One qubit and two modes with longitudinal and quadrature coupling

With Pauli matrices X, Y, Z and untruncated oscillators a and b, in units of a's quantum,
H = 0.25Z + a†a + 2b†b + 0.5Z(a + a†) + [iYb† + h.c.].
Bound the ground energy E from below, by sums of squares and by constraints on the ground state's moments.

Bounds are rounded outwards (lower ones down, upper ones up). Gaps and percentages come from the printed numbers, unless stated otherwise.

H is real and commutes with Z(−1)^(b†b). A Ritz state with up to 8 quanta gives E ≤ −0.83233897, which is S ≈ 0.582 below the uncoupled level at −0.250. Dropping the squares A†A with A = 0.5Z + a and 2A†A with A = 0.5iY + b leaves −0.75 + 0.25Z, so E ≥ −1.0000, a gap of 0.29 S.

Any other squares A†A may be dropped too, if what remains acts on the qubit alone. Letting A combine a, a†, b, b† and qubit operators of the same symmetry gives −0.9318, closing 41% of that gap. Further terms in A, the best pair first, with the runners-up in brackets:
Xb and Xb†: −0.8536, 87% closed (in their place, the pair with Xa would reach about −0.8536 and that with iYb −0.8655).
iYb and iYb†: −0.8363, 98% closed (in their place, the pair with Zb would reach about −0.8444 and that with Za −0.8512).

Pruned and rounded, such a certificate is H = R + Σ Qᵢⱼvᵢ†vⱼ, with Q positive semidefinite and given by its lower triangle:
v = (1, Z, a, a†, Xb, Xb†, iYb, iYb†),
Q = [0.083; 0.147, 0.696; −0.018, 0.41, 0.981; 0.018, 0.09, 0, 0.019; −0.287, −0.782, −0.015, −0.119, 1.253; 0.005, 0.117, 0.119, 0.015, −0.079, 0.03; −0.095, 0.187, 0.015, 0.067, −0.022, 0.08, 0.697; 0.006, 0.095, 0.067, 0.015, −0.08, 0.022, 0.079, 0.02].
Expanding reproduces H's terms with oscillators, for example:
Za: 0.41 + 0.09 = 0.5
iYb: −0.095 − 0.006 − 0.782 − 0.117 = −1
a†a: 0.981 + 0.019 = 1
b†b: 1.253 + 0.03 + 0.697 + 0.02 = 2
a: −0.018 + 0.018 = 0
Xb: −0.287 + 0.005 + 0.187 + 0.095 = 0
b²: −0.079 + 0.079 = 0
Xab: 0.119 − 0.119 = 0
Xb†a: −0.015 + 0.015 = 0
iYab: −0.067 + 0.067 = 0
What remains is R = −0.848, so E ≥ −0.848. This short version closes 91% of the first gap.

Allowing every A that is linear in the oscillators is the same as minimizing ⟨H⟩ over moments of degree 2 with all ⟨A†A⟩ ≥ 0, and gives −0.8358. An eigenstate also has ⟨[H, O]⟩ = 0, which that optimum violates. For example, with shares from unrounded bounds:
[H, Za] = −0.5 − Za + 2(Xab − Xb†a) has the mean 0.018. Imposed alone, it closes 3.7% of what is left.
[H, iYb] = 1 + 0.5Xb − 2iYb + Xab + Xa†b has the mean −0.015. Imposed alone, it closes 2.3% of what is left.
[H, Xb] = Z − 2Xb + 0.5iYb + i(Yab + Ya†b) − 2(Zb² − Zb†b) has the mean −0.0090. Imposed alone, it closes under 1% of what is left.
A ground state has ⟨O†[H, O]⟩ ≥ 0 as well, since O cannot lower its energy. The cases that limit the fourth moments are
O = a²: ⟨Za†²a + 2a†²a²⟩ ≤ 0.
O = ab: ⟨iYa†b†a + 0.5Za†b†b + 3a†b†ab⟩ ≤ 0.
O = b²: ⟨2iYb†²b + 4b†²b²⟩ ≤ 0.

In the table O runs over the products whose commutator fits the degree, and ⟨Oᵢ†[H, Oⱼ]⟩ is a positive matrix.
constraints | moments | lower bound | gap/S | time
degree 2: squares | 17 | −0.8358 | 0.0059 | 8 ms
and [H, O] | 17 | −0.8351 | 0.0047 | 10 ms
and O†[H, O] | 17 | −0.8351 | 0.0047 | 20 ms
degree 4: squares alone | 75 | −0.8358 | 0.0059 | 40 ms
and O†[H, O] for O = a², ab, b² | 75 | −0.832394 | 9.5e-5 | 20 ms
and [H, O] | 75 | −0.832365 | 4.5e-5 | 30 ms
and O†[H, O] | 75 | −0.83233901 | 6.9e-8 | 70 ms
Squares of degree 4 alone gain nothing, as their quartic terms cannot cancel. The solver's residuals are bounded with the ground state's ‖aᵏψ‖ ≤ 0.5ᵏ and ‖bᵏψ‖ ≤ 0.5ᵏ, which follow from taking those powers for O. Maximizing ⟨H⟩ under the last row's constraints gives E ≤ −0.8323370 with no trial state.

With ⟨H⟩ held below the Ritz bound, the sixth row encloses these moments of the equal mixture of ground states:
moment | first row's optimum (uncertified) | proved
⟨Z⟩ | −0.779 | [−0.7847, −0.7845]
⟨Za⟩ | −0.360 | [−0.3547, −0.3545]
⟨iYb⟩ | 0.364 | [0.3577, 0.3579]
⟨a²⟩ | 0.180 | [0.1772, 0.1774]
⟨a†a⟩ | 0.163 | [0.1604, 0.1606]
⟨b†b⟩ | 0.142 | [0.1367, 0.1369]